Ground state of 14 particles with the Yukawa repulsion exp(−r)/r in a 2D Mexican-hat trap

14 identical classical particles move in 2 dimensions, each with the energy U = ρ⁴/4 − ρ²/2 at distance ρ from the centre. Each of the 91 pairs adds v = exp(−r)/r, with r the straight-line distance. Enclose the lowest energy E₀ over all configurations.

Bounds, including the cost of any other n, are rounded outwards (lower ones down, upper ones up). Gaps come from the printed bounds.

The tangent in r² at r = 1.96 gives v ≥ 0.17822 − 0.027688r² (rounded outwards). As Σ_pairs r² ≤ 14 Σρ², each particle is left with U − 0.387632ρ² ≥ −0.7879, and E₀ ≥ 5.1. A regular 14-gon at ρ = 1.46 has the distances 0.65, 1.267, 1.821, 2.283, 2.631, 2.847, 2.92. Unrounded, they give v = 0.804, 0.222, 0.0889, 0.0447, 0.0274, 0.0204, 0.0185, with U = 0.0701, so E₀ ≤ 18.02.

The best of 600 numerical descents (one mirror line), with its particles grouped by ρ, and with distances and energies from the unrounded positions:
particles | ρ | azimuths φ (°) | nearest r | ΣU | Σv within
3 | 0.662 | 60 180 300 | 0.9 to 0.93 | −0.5135 | 0.8309
11 | 1.47 to 1.56 | 0 32 66 99 131 163 197 229 261 294 328 | 0.82 to 0.87 | 1.8983 | 7.7136
Pairs between rows add 5.9528. The total, verified and rounded up, gives E₀ ≤ 15.8821.

Let K(x, x′) = Σ_m K_m(ρ, ρ′) cos m(φ − φ′). If each K_m is a positive semidefinite form in a few functions of ρ, then Σ_ij K, with i = j included, is a sum of squares. Subtracting it and sharing the one-body terms among the pairs gives E₀ ≥ 91 min [v − 2K(x, x′) + W(x) + W(x′)] with W = [U − K(x, x)]/13. With functions adapted to the trial configuration above, a semidefinite program picks K at sampled positions, and the minimum is then bounded rigorously on small cells, and far out by the growth of U. Its dual, the relaxed optimum, is a pair distribution that no configuration need have. The table gives its (uncertified) particle count and mean ρ in zones cut midway between the rows above. Gaps are relative to 14a|v′(a)| = 13.3, with a = 0.836 the median nearest distance.
functions for m = 0, 1, … | relaxed optimum | lower bound | gap | seconds
3 1 1 1 | 0.35 at 0.66, 13.65 at 1.38 | 11.34 | 34% | 6.5
4 2 2 1 1 1 | 1.56 at 0.59, 12.44 at 1.45 | 14.02 | 14% | 8.0
5 3 3 2 2 2 1 1 1 | 2.83 at 0.69, 11.17 at 1.51 | 15.518 | 2.7% | 7.8
6 5 4 4 4 3 3 2 2 2 1 1 1 | 3.14 at 0.68, 10.86 at 1.52 | 15.8638 | 0.14% | 15
8 7 6 6 6 5 5 4 4 3 3 3 2 2 2 1 1 1 | 3.05 at 0.67, 10.95 at 1.52 | 15.8760 | 0.046% | 21

A harmonic costs nothing on a thin ring where its own sum vanishes. On the trial's largest row, the unrounded angles give Σ_ij cos m(φ − φ′) = 2×10⁻⁷, 3×10⁻⁵, 0.04, 3×10⁻⁷, 0.003, 0.003, 2×10⁻⁶, 0.29, 0.0004, 5×10⁻⁵, 119.86, 1×10⁻⁵, 0.002, 0.92 for m = 1 to 14. Most of the best kernel's gap of 0.0061 is lost in passing from sampled positions to whole cells.

The number n of particles with ρ < 1.0625 is 3 in the trial and 3.05 in the best kernel's relaxed optimum. Once n is fixed, pairs with two, one or no particles there can have separate minima. For n = 3 a new kernel gives 3 × 0.1574103 + 33 × 0.1734542 + 55 × 0.1760158 ≥ 15.8770. One more kernel is made for n = 0 to 2 together and one for n = 4 to 14 together (61 s in all), and each n takes the best bound from any kernel, the earlier ones included:
n | E, at least
0 | 16.3224
1 | 16.1849
2 | 16.0215
3 | 15.8770
4 | 15.9542
5 | 16.1126
6 to 14 | 16.2769
Every ground state thus has n = 3, and any other n costs at least 0.072 more. In all, 15.8770 ≤ E₀ ≤ 15.8821, a gap of 0.038% against the tangent's 81%.